Error bounds on the dipole moment μ_z of [CH₂CHCHCHCHCHCHOH]⁺

C₇H₉O⁺ is the planar all-trans zigzag CH₂–CH–CH–CH–CH–CH–CH–OH, numbered 1 to 8 in that order. Its chain bonds lie in the yz plane at ±30° to +y, with the even atoms towards +z, and all its angles are 120°, with the zigzag continued by the H on O8. It has C1–C2 = 1.36, C2–C3 = 1.43, C3–C4 = 1.39, C4–C5 = 1.41, C5–C6 = 1.40, C6–C7 = 1.38, C7–O8 = 1.30, C–H = 1.09 and O–H = 0.97 Å. Ĥ is the Coulomb Hamiltonian of 8 π electrons (50 more are frozen) in 8 orbitals: π₁² π₂² π₃² π₄² of Hartree–Fock (RHF) in cc-pVDZ, and the 4 virtual π combinations closest to the STO-3G space. Its rounded integrals define a finite-basis problem, not the continuum one. Energies are in mEh, with totals counted from E(RHF) = −344.925 Eh. The Fock levels are π₁ −772 (73% on O8), π₂ −634 (28% on C4), π₃ −563 (28% on C2), π₄ −462 (28% on C4), π₅ −88 (31% on C5), π₆ 63 (24% on C7), π₇ 176 (24% on C6) and π₈ 246. Percentages are uncertified weights of orbitals on atoms and, below, of vectors in excitations i → a of the RHF determinant (only the largest are listed).

ψ is the lowest of 1764 ¹A′ states (in Cs), and A is the dipole moment μ_z, Σqz over all charges q, about the centre of nuclear charge (in D). Operators are projected on these states. Atomic orbitals are the valence STO-3G functions, projected on the active orbitals and Löwdin-orthogonalized. Enclose ⟨A⟩ in ψ from the means E, a and standard deviations σ, Δ of Ĥ, A in trial states φ: configuration interaction truncated by excitation rank. A sharp floor under the second level may be used. Bounds are rounded outwards. Widths are taken from the printed bounds; other table entries, intermediate steps and diagnostics use unrounded values.

As an exception, ratios quoted in the text come from the printed numbers. Bounds on sin θ are rounded up, and the worst-case cos θ down.

The one-electron matrix of A has the rounded eigenvalues −1.86, −1.76, −1.63, −1.4, 1.41, 1.62, 1.64, 1.75, and the frozen electrons add 0.64. Filling the unrounded ones from either end with 4 pairs gives A₋ = −12.7 ≤ A ≤ A₊ = 13.5. Shell by shell, RHF gives 0.6415 (frozen electrons) − 2×0.8528 (π₁) − 2×0.1478 (π₂) − 2×0.3088 (π₃) − 2×0.5194 (π₄) ≈ −3.016. The determinant's Δ² = 2×1.70² (π₂ → π₈) + 2×1.54² (π₃ → π₇) + 2×1.38² (π₄ → π₆) + 2×0.695² (π₁ → π₇) + 2×0.628² (π₁ → π₆) + 2×0.497² (π₁ → π₅) + … ≈ 4.21², and its σ² = 235² is 7.9% π₃ π₄ → π₆ π₇, 7.1% π₂ π₄ → π₆ π₈ and 5.7% π₄² → π₆². The second ¹A′ level (78% π₄ → π₅), rounded down, is β = 109. A verified Cholesky factorization of Ĥ − β plus a rank-one term proves that only ψ lies below it (this step needs the whole matrix, and is not timed below).

Write ψ = φ cos θ + χ sin θ, with χ ⊥ φ. Any admixture of levels above β adds to the spread of φ's energy, so (Temple, Eckart) tan θ ≤ σ/(β − E), which for CISD is 77.39/(109 + 63.7): at worst, sin θ = 0.410 and cos θ = 0.9120. If B ⪰ 0 has mean b in φ, Cauchy–Schwarz gives ⟨B⟩ ≥ ⟨ψ|B|φ⟩²/b ≥ (b cos θ − Δ sin θ)²/b for a positive bracket (Weinhold). Here a = −2.57 and Δ = 3.808. For B = A + 12.7 the bracket is 10.13×0.9120 − 3.808×0.410 = 7.68, so ⟨A⟩ ≥ −12.7 + 7.68²/10.13 ≈ −6.9. For B = 13.5 − A the bracket is 16.07×0.9120 − 3.808×0.410 = 13.09, so ⟨A⟩ ≤ 13.5 − 13.09²/16.07 ≈ 2.9.

The same steps for each trial state, with the milliseconds taken to find it, give:
φ | dimension | ms | E | σ | a | Δ | sin θ ≤ | lower | upper
RHF | 1 | <0.1 | 0.0 | 235 | −3.02 | 4.21 | 0.908 | A₋ | 13.0
CISD | 153 | 2 | −63.7 | 77.4 | −2.57 | 3.81 | 0.410 | −6.9 | 2.9
CISDT | 569 | 33 | −64.6 | 71.7 | −2.52 | 3.81 | 0.382 | −6.5 | 2.4
CISDTQ | 1195 | 290 | −67.7 | 13.9 | −2.47 | 3.77 | 0.0785 | −3.2 | −1.7
CISDTQ5 | 1611 | 730 | −67.8 | 10.3 | −2.47 | 3.77 | 0.0582 | −2.94 | −1.98
CISDTQ56 | 1747 | 940 | −67.8 | 1.07 | −2.470 | 3.77 | 0.00606 | −2.517 | −2.423

The RHF value, −3.0162, is first excluded by CISDTQ5, and CISDTQ56 proves that correlation in this space raises ⟨A⟩ by 0.499 to 0.594 D. ⟨A⟩ is negative, as CISDTQ is the first to prove. The width at CISDTQ56 is 17% of 0.546, the distance from RHF's −3.016 to the uncertified true −2.470.

Diagonalization (uncertified) gives E₀ = −67.83 and ⟨A⟩ = −2.4702, and locates the slack. For some of the trial states, the table compares the bound on sin θ that an exact E₀ would allow with the true value, and then shows what the error χ is made of and how much it changes ⟨A⟩:
φ | E − E₀ | Eckart's √((E − E₀)/(β − E₀)) | true sin θ | χ | cosine of χ and (A − a)φ | linear term, sin 2θ ⟨χ, Aφ⟩ | ⟨A⟩ − a
CISD | 4.2 | 0.16 | 0.061 | 53% quadruples | 0.20 | 0.095 | 0.10
CISDT | 3.2 | 0.14 | 0.048 | 86% quadruples | 0.12 | 0.043 | 0.048
CISDTQ | 0.084 | 0.022 | 0.0063 | 56% 5-fold excitations | 0.067 | 0.0032 | 0.0033
CISDTQ5 | 0.040 | 0.016 | 0.0040 | 96% 6-fold excitations | 0.028 | 0.00083 | 0.00089
CISDTQ56 | 0.00034 | 0.0014 | 0.00033 | 77% 7-fold excitations | 0.0073 | 1.8×10⁻⁵ | 1.8×10⁻⁵

At CISDT, the bound on sin θ is 8.0 times the truth: it allows for an error only 177 above E₀, while the root-mean-square excitation is 1490. For CISDT, (A − a)φ is 91% singles and χ mainly quadruples, and taking the two as parallel overstates the linear term 8.3-fold.

With CISDTQ56's sin θ ≤ 0.00606, other observables are bounded too:
observable | range | RHF | a | Δ | lower | upper
C2–C3 spin correlation, the scalar product of the π spins on the two atoms | [−0.75, 0.25] | −0.0711 | −0.0919 | 0.330 | −0.0960 | −0.0879
occupation of π₅, the number of electrons in that orbital | [0, 2] | 0 | 0.0598 | 0.298 | 0.0562 | 0.0635

Varying C2–C3, with new orbitals, CISDTQ56 gives:
C2–C3 | β − E | σ | sin θ ≤ | range | a | Δ | lower | upper
1.30 Å | 171 | 0.934 | 0.00548 | [−12.7, 13.6] | −2.456 | 3.78 | −2.498 | −2.414
1.43 Å | 177 | 1.07 | 0.00606 | [−12.7, 13.5] | −2.470 | 3.77 | −2.517 | −2.423
1.60 Å | 185 | 1.21 | 0.00656 | [−12.7, 13.5] | −2.494 | 3.75 | −2.544 | −2.443
1.70 Å | 190 | 1.27 | 0.00667 | [−12.7, 13.4] | −2.50 | 3.74 | −2.56 | −2.44